A two-electron quantum dot, between two solvable couplings

Two electrons in ℝ² have H = ½(p₁² + p₂² + r₁² + r₂²) + V in oscillator units, with V = 15/r at distance r. In effective atomic units that is ω = 1/225. E is the lowest level with relative angular momentum 2 (a singlet) and an unexcited centre of mass.

Bounds are rounded outwards (lower ones down, upper ones up), and λ's fraction of the way between the solvable couplings is rounded down. Relative errors come from the printed numbers.

Write the state as f(r) times the free r² exp(−r²/4). On f, H = 4 + K + V, and means ⟨…⟩ have the weight r⁵ exp(−r²/2). Here Krᵏ = k rᵏ − k(k + 4) rᵏ⁻². With V = λ/r and ε = E − 4, f = Σcₖrᵏ needs k(k + 4)cₖ = λcₖ₋₁ + (k − 2 − ε)cₖ₋₂, with c₀ = 1.

To end at degree 5 the series needs ε = 5, and then c₁ = (1/5)λ, c₂ = −5/12 + (1/60)λ², c₃ = −(73/1260)λ + (1/1260)λ³, c₄ = 5/128 − (17/5040)λ² + (1/40320)λ⁴, c₅ = (6247/1814400)λ − (1/9072)λ³ + (1/1814400)λ⁵ and c₆ = −1/1536 + (12367/108864000)λ² − (7/3110400)λ⁴ + (1/108864000)λ⁶. The largest zero of c₆, λ ≈ 13.32744, gives the nodeless ground state f ≈ 1 + 2.665r + 2.544r² + 1.107r³ + 0.2224r⁴ + 0.01669r⁵.

To end at degree 6 the series needs ε = 6, and then c₁ = (1/5)λ, c₂ = −1/2 + (1/60)λ², c₃ = −(1/14)λ + (1/1260)λ³, c₄ = 1/16 − (29/6720)λ² + (1/40320)λ⁴, c₅ = (31/5040)λ − (1/6720)λ³ + (1/1814400)λ⁵, c₆ = −1/480 + (149/604800)λ² − (1/302400)λ⁴ + (1/108864000)λ⁶ and c₇ = −(83/776160)λ + (239/46569600)λ³ − (1/19958400)λ⁵ + (1/8382528000)λ⁷. The largest zero of c₇, λ ≈ 16.60734, gives likewise f ≈ 1 + 3.321r + 4.097r² + 2.449r³ + 0.7589r⁴ + 0.1168r⁵ + 0.007033r⁶.

ε(λ) is concave, being a minimum of linear functions, and λ = 15 lies at least 0.50994 of the way from 13.32744 to 16.60734, so ε ≥ 5 + 0.50994 ≥ 5.5099. The two exact states, used as trial states, give the tangents 5 + 1.67256 × 0.314101 ≤ 5.5254 and 6 − 1.60734 × 0.296316 ≤ 5.5238, whose slopes are their means of 1/r. The chord can be rescaled. Give the first problem 0.5 of the relative kinetic energy and 0.441 of the trap, and the second the rest. They use 13.32744(0.5³ × 0.441)^¼ + 16.60734(0.5³ × 0.559)^¼ ≈ 14.9963 of λ, so ε ≥ 8√(0.5 × 0.441) + 9√(0.5 × 0.559) − 3 ≥ 5.5146.

At λ = 15 itself, take ε = 5.509, the best from a scan, and stop at degree 6, working with exact coefficients and rounding only for display:
f ≈ 1 + 3r + 3.2909r² + 1.7065r³ + 0.43906r⁴ + 0.051205r⁵ + 0.0017590r⁶
(K + V − 5.509)f ≈ 0.0003212r⁵ + 0.0008637r⁶.
Both are positive, so Barta gives ε ≥ 5.509.
With 5.581 and degree 5:
f ≈ 1 + 3r + 3.2849r² + 1.6919r³ + 0.42549r⁴ + 0.044789r⁵
(K + V − 5.581)f ≈ −0.0008675r⁴ − 0.02602r⁵.
Their signs differ everywhere, so the mean energy is lower and ε ≤ 5.581.

⟨Krᵏ⟩ = 0 and ⟨r⟩ = μ = (15/8)√(π/2) ≈ 2.349964 give ⟨r²⟩ = 6, ⟨r³⟩ = 7μ, ⟨r⁴⟩ = 48, ⟨r⁵⟩ = 63μ, ⟨r⁶⟩ = 480, ⟨r⁷⟩ = 693μ and ⟨r⁸⟩ = 5760, and so on. So Barta's unrounded f has ⟨f²⟩ ≈ 13211, mean 5.509 + 0.00822531 and variance 1.915×10⁻⁵. The series ends at degree 7 with one change of sign at λ ≈ 13.95, where the second level is therefore at least 7, and it rises with λ, so Temple subtracts 1.915×10⁻⁵/(7 − 5.51722531).

Against the estimate ε ≈ 5.51721469 from 14 powers:
method | ε | relative error
chord | ≥ 5.5099 | 0.13%
rescaled chord | ≥ 5.5146 | 0.047%
series of degree 6 | ≥ 5.509 | 0.15%
Temple | ≥ 5.5172123 | 4.3×10⁻⁵%
better tangent | ≤ 5.5238 | 0.12%
series of degree 5 | ≤ 5.581 | 1.2%
mean of Barta's f | ≤ 5.517226 | 0.00020%
Hence 9.5172123 ≤ E ≤ 9.517226.